Magnetization steps of spins 1 on an 11-site fragment of the face-centred cubic lattice

All 11 sites have spin s = 1. H = Σ J Sᵢ·Sⱼ over 13 bonds:
J = 1 on 1–2, 1–3, 2–3, 3–5, 4–6, 4–7, 5–8, 6–7, 7–9, 8–10, 8–11, 9–10, 10–11
Bound the lowest energy E(S) of each total spin. With M the total Sᶻ, which M are provably the ground state's in H − hM?

Bounds on E(S) are rounded outwards (lower ones down, upper ones up), and the largest ε is rounded up. Gaps, steps and percentages come from the printed numbers.

The polarized state has E(11) = 13×1 = 13. A magnon Σ uᵢS⁻ᵢ lowers this by ε if εuᵢ = Σⱼ J sⱼ(uᵢ − uⱼ). Here Σⱼ J sⱼ is 2 on {1,2,4,5,6,9,11} and 3 on {3,7,8,10}, which leads to ε(ε − 3)²(ε⁴ − 10ε³ + 31ε² − 29ε + 3)(ε⁴ − 10ε³ + 33ε² − 39ε + 11) = 0. The largest ε is the top root of ε⁴ − 10ε³ + 31ε² − 29ε + 3, just under 4.6051. With each spin split into 2s spins 1/2, magnons are bosons whose hard cores and SᶻSᶻ repulsion (J > 0) only raise the energy, so E(11 − k) ≥ 13 − 4.6051k, and ε is the saturation field.

For S = 5, split H − 3M into solvable pieces, whose minima add up to a lower bound. S(A) sums the spins on the sites A, and a ⊗ b → c gives the sizes of two spins and of their sum. M′ is a piece's own M:
  0.5 S₁·S₂ − M′ is least at 1 ⊗ 1 → 1: 0.5×(−1) − 1×1 = −1.5; likewise S₄·S₆
  S₅·S₈ − M′ is least at 1 ⊗ 1 → 0: −2 − 1×0 = −2; likewise S₉·S₁₀
  0.5 S₃·S(1,5) − M′ is least at 1 ⊗ 2 → 1: 0.5×(−3) − 1×1 = −2.5; likewise S₃·S(2,5), S₇·S(4,9) and S₇·S(6,9)
  0.25 S(1,2,3)² − M′ is least at spin 1: 0.25×2 − 1×1 = −0.5; likewise S(4,6,7)²
  0.5 S(8,10,11)² − 2M′ is least at spin 1: 0.5×2 − 2×1 = −1
Bonds in several pieces get their full J: 2×0.5 = 1 on 1–2, 1–3, 3–5 (and bonds equivalent by symmetry). The pieces' fields total 3×1 = 3 on 1…7, 9; 2 + 1 = 3 on 8, 10; 2 on 11. The field missing on single spins costs at most 1×1 = 1. Subtract the squares' s(s+1) terms, 6. The sum is −2×1.5 − 2×2 − 4×2.5 − 2×0.5 − 1 − 1 − 6 = −26, so at M = S, E(S) ≥ −26 + 3S.

A moment bound minimizes ⟨H⟩ requiring only ⟨O†O⟩ ≥ 0 for spin polynomials O of a given degree (at degree 3, scalars and vectors on connected sites), and that S² acts as S(S+1) in the moments used. From degree 2 it also uses two facts about a sector's lowest state: ⟨[H, Sᵢ·Sⱼ×Sₖ]⟩ = 0, and ⟨[O, [H, O]]⟩ ≥ 0 for O = Σ c Sᵢ·Sⱼ. At S = 5 the sizes are 21 (<0.1 s), 442 (0.4 s) and 908 (1 s) moments. Certified bounds on E(S), with the pieces retuned for each S:
S | multiplets | magnons ≥ | pieces ≥ | degree 1 ≥ | degree 2 ≥ | degree 3 ≥ | trial ≤
10 | 10 | 8.394 | 8.000 | −0.407 | 8.171 | 8.392 | 8.395
9 | 55 | 3.789 | 3.333 | −4.229 | 3.859 | 4.118 | 4.162
8 | 209 | −0.816 | −1.334 | −7.594 | 0.014 | 0.238 | 0.305
7 | 605 | −5.421 | −5.000 | −10.468 | −3.385 | −3.135 | −3.027
6 | 1397 | −10.026 | −8.000 | −12.756 | −6.344 | −6.099 | −6.000
5 | 2640 | −14.631 | −11.000 | −14.339 | −8.829 | −8.668 | −8.606
4 | 4125 | −19.236 | −13.000 | −15.520 | −10.590 | −10.425 | −10.359
3 | 5313 | −23.841 | −14.000 | −16.352 | −11.850 | −11.605 | −11.425
2 | 5500 | −28.446 | −15.000 | −16.841 | −12.734 | −12.539 | −12.453
1 | 4213 | −33.051 | −15.000 | −17.001 | −13.227 | −13.021 | −12.975
0 | 1585 | −37.657 | −15.000 | −16.731 | −13.250 | −12.951 | −12.905

Relative to the spectrum's width, about 13 + 12.975 = 25.975, the worst gaps to the trial energies are 95.3% for magnons (at S = 0), 10% for pieces (at S = 4), 34% for degree 1 (at S = 10), 1.6% for degree 2 (at S = 3) and 0.69% for degree 3 (at S = 3).

M = S is lowest wherever its trial energy − hS is below the lower bound − hS′ of every other spin S′. That proves these steps below saturation:
  M = 1 between h = 0 and −12.539 + 12.975 = 0.436
  M = 2 between h = −12.453 + 13.021 = 0.568 and −11.605 + 12.453 = 0.848
  M = 4 between h = −10.359 + 11.605 = 1.246 and −8.668 + 10.359 = 1.691
  M = 5 between h = −8.606 + 10.425 = 1.819 and −6.099 + 8.606 = 2.507
  M = 6 between h = −6 + 8.668 = 2.668 and −3.135 + 6 = 2.865
  M = 7 between h = −3.027 + 6.099 = 3.072 and 0.238 + 3.027 = 3.265
  M = 8 between h = 0.305 + 3.135 = 3.44 and 4.118 − 0.305 = 3.813
  M = 9 between h = 4.162 − 0.238 = 3.924 and 8.394 − 4.162 = 4.232
  M = 10 between h = 8.395 − 4.118 = 4.277 and 13 − 8.395 = 4.605
The widest of these, at 5/11 of the full M, spans 15% of the saturation field. With the upper and lower bounds swapped, the same test shows that S = 0 is never lowest at any h ≥ 0. The table leaves M = 3 undecided.